Effective mass along ∇x from the ground state's density, in a hexagonal lattice with plane group p31m

In the infinite continuum, H = −∇² + (∇²√ρ)/√ρ has ground state √ρ, where

ρ = 1 − 0.15 C₁ − 0.15 C₂ + 0.15 C₃
C₁ = cos(2x − y) + cos(x − 2y) + cos(x + y)
C₂ = sin(2x − y) − sin(x − 2y) − sin(x + y)
C₃ = cos 2x + cos 2y + cos(2x − 2y)

The coordinates are the phases of the reciprocal basis vectors, in which ∇² = ∂x² + ∂x∂y + ∂y². For small k along ∇x the lowest band is φ|k|². Bound φ = m/m*, which is also a mean-field condensate's superfluid fraction at this density.

Bounds are rounded outwards (lower ones down, upper ones up). Percentages come from the printed numbers.

For periodic u, the state √ρ exp(iκ(x + u)) has energy κ²J, where J = ⟨ρ|∇(x + u)|²⟩ is a mean over the cell. The best u is exact to order κ², so φ = min J. Subdividing the cell proves 0.32 ≤ ρ ≤ 1.77, so φ ≥ 0.32. By Cauchy–Schwarz, any conserved current also gives a lower bound. A uniform one gives φ ≥ 1/⟨1/ρ⟩ ≥ 0.89. At fixed x, ρ averages to 1 + 0.15 cos 2x, so the best u(x) gives the harmonic mean of that, φ ≤ 0.989.

Any u has a residual r = ∇·ρ∇(x + u), and correcting it would lower J by exactly ⟨r (−∇·ρ∇)⁻¹ r⟩. Replacing ρ there by its extremes puts the minimum between J − R/0.32 and J − R/1.77, where R = ⟨r (−∇²)⁻¹ r⟩. These 26 waves are needed, with −∇²f = tf:

wave | t | mean square
f₁ = cos(2x − y) − cos(x + y) | 3 | 1
f₂ = sin(2x − y) + sin(x + y) | 3 | 1
f₃ = sin 2x | 4 | 1/2
f₄ = sin 2y + sin(2x − 2y) | 4 | 1
f₅ = sin x | 1 | 1/2
f₆ = cos y − cos(x − y) | 1 | 1
f₇ = sin y + sin(x − y) | 1 | 1
f₈ = cos(3x − y) − cos(2x + y) | 7 | 1
f₉ = sin(3x − y) + sin(2x + y) | 7 | 1
f₁₀ = cos(3x − 2y) − cos(x + 2y) | 7 | 1
f₁₁ = sin(3x − 2y) + sin(x + 2y) | 7 | 1
f₁₂ = cos(2x − 3y) − cos(x − 3y) | 7 | 1
f₁₃ = sin(2x − 3y) − sin(x − 3y) | 7 | 1
f₁₄ = sin 3x | 9 | 1/2
f₁₅ = cos 3y − cos(3x − 3y) | 9 | 1
f₁₆ = sin 3y + sin(3x − 3y) | 9 | 1
f₁₇ = cos(4x − 2y) − cos(2x + 2y) | 12 | 1
f₁₈ = sin(4x − 2y) + sin(2x + 2y) | 12 | 1
f₁₉ = cos(4x − y) − cos(3x + y) | 13 | 1
f₂₀ = sin(4x − y) + sin(3x + y) | 13 | 1
f₂₁ = cos(4x − 3y) − cos(x + 3y) | 13 | 1
f₂₂ = sin(4x − 3y) + sin(x + 3y) | 13 | 1
f₂₃ = cos(3x − 4y) − cos(x − 4y) | 13 | 1
f₂₄ = sin(3x − 4y) − sin(x − 4y) | 13 | 1
f₂₅ = sin 4x | 16 | 1/2
f₂₆ = sin 4y + sin(4x − 4y) | 16 | 1

∇x·∇C₁ = −1.5 f₂, ∇x·∇C₂ = 1.5 f₁ and ∇x·∇C₃ = −2 f₃ − f₄. So u = 0 has r = −0.225 f₁ + 0.225 f₂ − 0.3 f₃ − 0.15 f₄ and R = 0.225²×1/3 + 0.225²×1/3 + 0.3²×(1/2)/4 + 0.15²×1/4 ≈ 0.05063, giving 0.841 ≤ φ ≤ 0.972, which gains nothing from below. Next vary u in f₁, f₂, f₃ and f₄.

−∇·(C₁∇f₁) = −(3/4) f₁ − (9/4) f₁₅ + 3 f₁₇
−∇·(C₂∇f₁) = (3/4) f₂ − (9/2) f₁₄ − (9/4) f₁₆ + 3 f₁₈
−∇·(C₃∇f₁) = −(3/2) f₈ + (3/2) f₁₂ + 3 f₁₉ + 3 f₂₁
−∇·(C₁∇f₂) = (3/4) f₂ + (9/2) f₁₄ + (9/4) f₁₆ + 3 f₁₈
−∇·(C₂∇f₂) = (3/4) f₁ − (9/4) f₁₅ − 3 f₁₇
−∇·(C₃∇f₂) = (3/2) f₉ + (3/2) f₁₃ + 3 f₂₀ + 3 f₂₂
−∇·(C₁∇f₃) = (1/2) f₇ + 2 f₁₁ + (7/2) f₂₀
−∇·(C₂∇f₃) = (1/2) f₆ + 2 f₁₀ − (7/2) f₁₉
−∇·(C₃∇f₃) = f₄ + 3 f₁₈ + 4 f₂₅
−∇·(C₁∇f₄) = f₅ − (1/2) f₇ + 2 f₉ − 2 f₁₃ + (7/2) f₂₂ + (7/2) f₂₄
−∇·(C₂∇f₄) = (1/2) f₆ + 2 f₈ + 2 f₁₂ − (7/2) f₂₁ + (7/2) f₂₃
−∇·(C₃∇f₄) = 2 f₃ − f₄ + 3 f₁₈ + 4 f₂₆

With coefficients c₁, c₂, c₃ and c₄, J = 1 + 0.45 c₁ − 0.45 c₂ + 0.3 c₃ + 0.3 c₄ + 3.1125 c₁² − 0.225 c₁c₂ + 2.8875 c₂² + 2 c₃² + 0.3 c₃c₄ + 3.85 c₄². Near its minimum, u = −0.07 f₁ + 0.075 f₂ − 0.072 f₃ − 0.036 f₄ has J ≈ 0.95116 and
r = 0.0013125 f₁ + 0.0005625 f₂ − 0.0012 f₃ − 0.0006 f₄ − 0.0054 f₅ − 0.0081 f₆ − 0.0027 f₇ − 0.02655 f₈ − 0.027675 f₉ − 0.0216 f₁₀ − 0.0216 f₁₁ + 0.00495 f₁₂ − 0.006075 f₁₃ + 0.097875 f₁₄ − 0.0016875 f₁₅ + 0.0489375 f₁₆ − 0.06525 f₁₇ + 0.05085 f₁₈ + 0.0693 f₁₉ − 0.07155 f₂₀ + 0.0504 f₂₁ − 0.05265 f₂₂ − 0.0189 f₂₃ − 0.0189 f₂₄ + 0.0432 f₂₅ + 0.0216 f₂₆.
Then R ≈ 0.003124 (its largest parts being 17% from f₁₄, 13% from f₂₀ and 12% from f₁₉), so 0.9413 ≤ φ ≤ 0.9494. The best u has the symmetry of ∇x·∇ρ, and all such waves up to a cutoff give:

symmetrized waves in u | J ≤ | φ ≥ | φ ≤ | width/(1 − φ) | time
8 with t ≤ 4 | 0.9511 | 0.9414 | 0.9494 | 15% | 5 ms
19 with t ≤ 12 | 0.9492 | 0.9449 | 0.9485 | 6.9% | 0.8 ms
43 with t ≤ 25 | 0.94781 | 0.94753 | 0.94776 | 0.44% | 1 ms
95 with t ≤ 52 | 0.9477074 | 0.9477010 | 0.9477062 | 0.0099% | 6 ms
210 with t ≤ 117 | 0.94770478 | 0.94770472 | 0.94770477 | 9.6×10⁻⁵% | 12 ms

So 1.05518092 ≤ m*/m ≤ 1.05518099. Second order in ρ − 1 gives 1 − 0.05063, which is provably too high, by about 3.2% of 1 − φ.

Changing the modulation gives:

ρ | second order | certified φ
1 − 0.075 C₁ − 0.075 C₂ + 0.075 C₃ | 0.9873 | [0.9873, 0.9874]
1 + 0.075 C₁ + 0.075 C₂ − 0.075 C₃ | 0.9873 | [0.9868, 0.9869]
1 − 0.15 C₂ + 0.15 C₃ | 0.9663 | [0.9655, 0.9656]
1 − 0.15 C₁ + 0.15 C₃ | 0.9663 | [0.9640, 0.9641]
1 − 0.15 C₁ − 0.15 C₂ | 0.9663 | [0.9662, 0.9663]